Closed-walk bounds for the Γ-matrix Kitaev model on a bond-depleted simple cubic lattice, K = (3, 3, 1, 2)

Spins 3/2, each with five anticommuting Hermitian matrices Γ that square to 1, sit on an infinite simple cubic lattice with 2/9 of its bonds removed. Its 3D cell has six sites (A1 to A4, B1, B2), and A2(1,0,0) is A2 shifted by (1,0,0) cells. Each cell's 14 bonds form four symmetry classes:
class 1, K₁ = 3: A1–A2, A1–A2(1,0,0), A3–A4, A3–A4(−1,0,0) (making chains)
class 2, K₂ = 3: A1–B2(0,0,−1), A2–B1(−1,1,0), A3–B1, A4–B2(1,1,0) (making three-site paths)
class 3, K₃ = 1: A1–B1, A2–B2(0,1,−1), A3–B2, A4–B1(0,1,0) (making three-site paths)
class 4, K₄ = 2: A1–A4(0,0,−1), A2–A3 (making dimers)
A site uses a different Γ for each of its bonds in H = Σ K ΓᵢΓⱼ. Bound the ground-state energy per site, e, without assuming a flux sector.

Bounds are rounded outwards (lower ones down, upper ones up), and any percentage after “over” down. Gaps come from the printed bounds.

Kitaev's mapping turns H into free Majorana fermions with conserved bond signs uᵢⱼ = −uⱼᵢ = ±1. For the best signs, e = −⟨|ε|⟩/2, averaged over the eigenvalues ε of Mᵢⱼ = iKuᵢⱼ. Row sums show |ε| ≤ 12. The moments μₙ = ⟨εⁿ⟩ count closed walks, and odd loops cancel against their reverses. Let w₁, w₂, w₃, w₄, w₅, w₆, w₇ be the mean product of iu around these loops, from −1 (π flux) to 1:
w₁: A1–A2–A3–B1, four squares a cell
w₂: A1–A2–A3–A4–A3(1,0,0)–A2(1,0,0), two hexagons a cell
w₃: A1–A2–A3–A4–B1(0,1,0)–A2(1,0,0), four hexagons a cell
w₄: A3–A4–A3(1,0,0)–B2(1,0,0)–A4(0,−1,0)–B1, four hexagons a cell
w₅: A1–B1–A3–A4–B1(0,1,0)–A2(1,0,0), two hexagons a cell
w₆: A1–A2–B1(−1,1,0)–A4(−1,0,0)–A3–B1, two hexagons a cell
w₇: A1–B1–A4(0,−1,0)–B2(1,0,0)–A3(1,0,0)–A2(1,0,0), four hexagons a cell
With ΣK² = 32 at A1 and 20 at B1,
  μ₂ = 28
  μ₄ = 1404 + 96w₁
  μ₆ = 83816 + 13392w₁ + 1296w₂ + 1296w₃ + 648w₄ + 324w₅ + 324w₆ + 144w₇
  μ₈ = 5446124 + 1417920w₁ + 255744w₂ + 240192w₃ + 112320w₄ + 56160w₅ + 57888w₆ + 27456w₇ + 205968v
where −1 ≤ v ≤ 1 averages the 126 further loops a cell that 8 steps can trace.

Cauchy–Schwarz gives e ≥ −√μ₂/2 ≥ −2.6458. An even polynomial that touches t = |ε| from above at 4 and 8 uses more:
  180224 + 19200t² − 192t⁴ + t⁶ − 110592t = (t − 4)²(t − 8)²(176 + 24t + t²) ≥ 0.
Averaging gives 110592⟨|ε|⟩ ≤ 532072 − 5040w₁ + 1296w₂ + 1296w₃ + 648w₄ + 324w₅ + 324w₆ + 144w₇, which is at most 541144, at w₁ = −1, w₂ = 1, w₃ = 1, w₄ = 1, w₅ = 1, w₆ = 1 and w₇ = 1. So e ≥ −67643/27648 > −2.4466.

For a trial sector, take u = 1 along each bond as listed, but −1 on A1–A2(1,0,0) and A1–B2(0,0,−1), repeated in every cell. Then w₁ = −1, w₂ = −1, w₃ = 1, w₄ = 1, w₅ = −1, w₆ = 1 and w₇ = 1, and this sector has μ₄ = 1308 and μ₆ = 71216. Hölder's inequality gives e ≤ −√(μ₂³/μ₄)/2 ≤ −2.0483, and polynomials under |ε| of degree 8 and 32 give −2.2857 and −2.3750. An uncertified band sum is −2.3777.

Any even polynomial above |ε| on [0, 12] bounds e from below once every loop is given its worst flux. A linear program picks one of each degree, and Sturm's theorem checks it. The last two columns describe the uncertified optimum, and like the gap they use the loop relations.
degree | loop types | e ≥ | with loop relations | relative gap to −2.3750 | touches at t | w₁, w₂, w₃, w₄
2 | 0 | −2.6458 | −2.6458 | 11% | 5.3 | –
4 | 1 | −2.5571 | −2.5571 | 7.7% | 4.8, 12.0 | −1
6 | 7 | −2.4408 | −2.4189 | 1.8% | 3.1, 7.5 | −1, 1, −1, 1
8 | 42 | −2.4353 | −2.4103 | 1.5% | 3.0, 7.4, 12.0 | −1, −1, 1, 1
10 | 270 | −2.4311 | −2.3929 | 0.75% | 2.6, 6.1, 8.0 | −0.91, −0.91, 1, 1
Loops of types 1 and 2 merge into one of type 3, whose sign is their product. That relation requires −w₁ + w₂ + w₃ ≤ 1. Without the relations, the optimum at degree 6 has w₁ = −1, w₂ = 1 and w₃ = 1, which makes the left side 3.

The best lower bound is the table's entry for degree 10 with loop relations, from a separate polynomial that isn't printed. So −2.3929 ≤ e ≤ −2.3750. At degree 10 with the loop relations, w₁ ≥ −0.19 would force e ≥ −2.3747, so over 59% of those squares have π flux. The 0.0179 between the bounds is too wide for this energy argument to fix the sign of w₂ or w₃. Only w₁, w₂ and w₃ were tested in this way.